Three-photon Rabi model with a Kerr term: can a converged truncation be trusted?

A doublet (σz = ±1, σ₊ = σ₋† = |↑⟩⟨↓|) couples to an untruncated oscillator a. In units of a's quantum,
H = a†a + 2.5σz + 0.0032a†²a² + 0.08(a³ + a†³)(σ₊ + σ₋).
Among the states that H connects to |2,↓⟩ (two quanta), the lowest level seems to settle when a few are kept. Is that plateau the sector's ground energy?

Bounds are rounded outwards (lower ones down, upper ones up). Gaps and percentages come from the printed numbers.

a³σ₊ annihilates |2,↓⟩, and a†³σ₊ and a†³σ₋ alternately generate |2,↓⟩, |5,↑⟩, |8,↓⟩, |11,↑⟩, |14,↓⟩, …. In this chain d(n) = ⟨n|H|n⟩ and β(n) = ⟨n−1|H|n⟩², counting sites from 0.
|6j+2,↓⟩: d(2j) = (6j+2) − 2.5 + 0.0032(6j+2)(6j+1) = 0.1152j² + 6.0576j − 0.4936, β(2j) = 0.0064(6j+2)(6j+1)(6j).
|6j+5,↑⟩: d(2j+1) = (6j+5) + 2.5 + 0.0032(6j+5)(6j+4) = 0.1152j² + 6.1728j + 7.564, β(2j+1) = 0.0064(6j+5)(6j+4)(6j+3).
Thus d = −0.4936, 7.564, 5.6792, 13.852, 12.0824, 20.3704, 18.716, 27.1192, … and β = 0, 0.384, 2.1504, 6.336, 13.9776, 26.112, 43.776, 68.0064, ….

Cut after sites 1, 2, 3, 4, 6 and 8, the chain gives the upper bounds −0.54097828, −0.54307511, −0.54324223, −0.54325736, −0.54325945 and −0.54325950.

Further along, a flat wave of alternating sign has about this energy:
n | (d(n) + d(n+1))/2 | β(n+1) | β(n+2) | mean d minus both √β
2 | 9.7656 | 6.336 | 13.9776 | 3.51
4 | 16.2264 | 26.112 | 43.776 | 4.50
10 | 36.9912 | 251.328 | 323.9424 | 3.14
20 | 76.2072 | 1677.312 | 1924.4544 | −8.62
40 | 171.9192 | 12201.6 | 13108.8384 | −53.0
100 | 597.2952 | 179802.624 | 185178.4704 | −257
200 | 1767.0552 | 1410228.864 | 1431346.7904 | −617
400 | 5834.5752 | 11170153.344 | 11253859.4304 | −862
1000 | 31861.1352 | 173492102.784 | 174012405.3504 | 5498

For any weight q > 0, a link can lower the energy by at most qψ(n)² + (β/q)ψ(n−1)², by a completed square. So H ≥ diag R, with R(n) = d(n) − q(n) − β(n+1)/q(n+1) and q(0) = 0. The weights q(2j) = 0.0025(6j+2)(6j+1) and q(2j+1) = 0.0025(6j+5)(6j+4) give, for n ≥ 1,
R(2j) = 0.1152j² + 6.0576j − 0.4936 − 0.0025(6j+2)(6j+1) − 2.56(6j+3) = 0.0252j² − 9.3474j − 8.1786,
R(2j+1) = 0.1152j² + 6.1728j + 7.564 − 0.0025(6j+5)(6j+4) − 2.56(6j+6) = 0.0252j² − 9.3222j − 7.846.
So the lowest energy is E ≥ R(370) = −874.9776.

Now keep up to 420 sites exact. Positive Schur pivots on those sites prove each lower bound. With S = d(0) − E ≈ 867:
last site kept | lower (pivots) | upper (chain cut there) | gap/S | time
52 | −875 (tail) | −59 | 0.94 | 10 ms
101 | −875 (tail) | −214 | 0.76 | 10 ms
169 | −875 (tail) | −455 | 0.48 | 20 ms
246 | −875 (tail) | −686 | 0.22 | 30 ms
330 | −875.0 (tail) | −836.5 | 0.044 | 40 ms
419 | −867.9022 | −867.8950 | 8.3e-6 | 50 ms
(tail): set by the least R further out.

So the plateau is misleading: E lies at least 867.35 below −0.54325950. The last trial state peaks on site 356, |1070,↓⟩, with ⟨a†a⟩ ≈ 1070 and ⟨σz⟩ ≈ −4e-4, where the chain cut after site 8 has ⟨a†a⟩ ≈ 2.02 and ⟨σz⟩ ≈ −0.987 (uncertified). The first bound is short by 0.82% of S.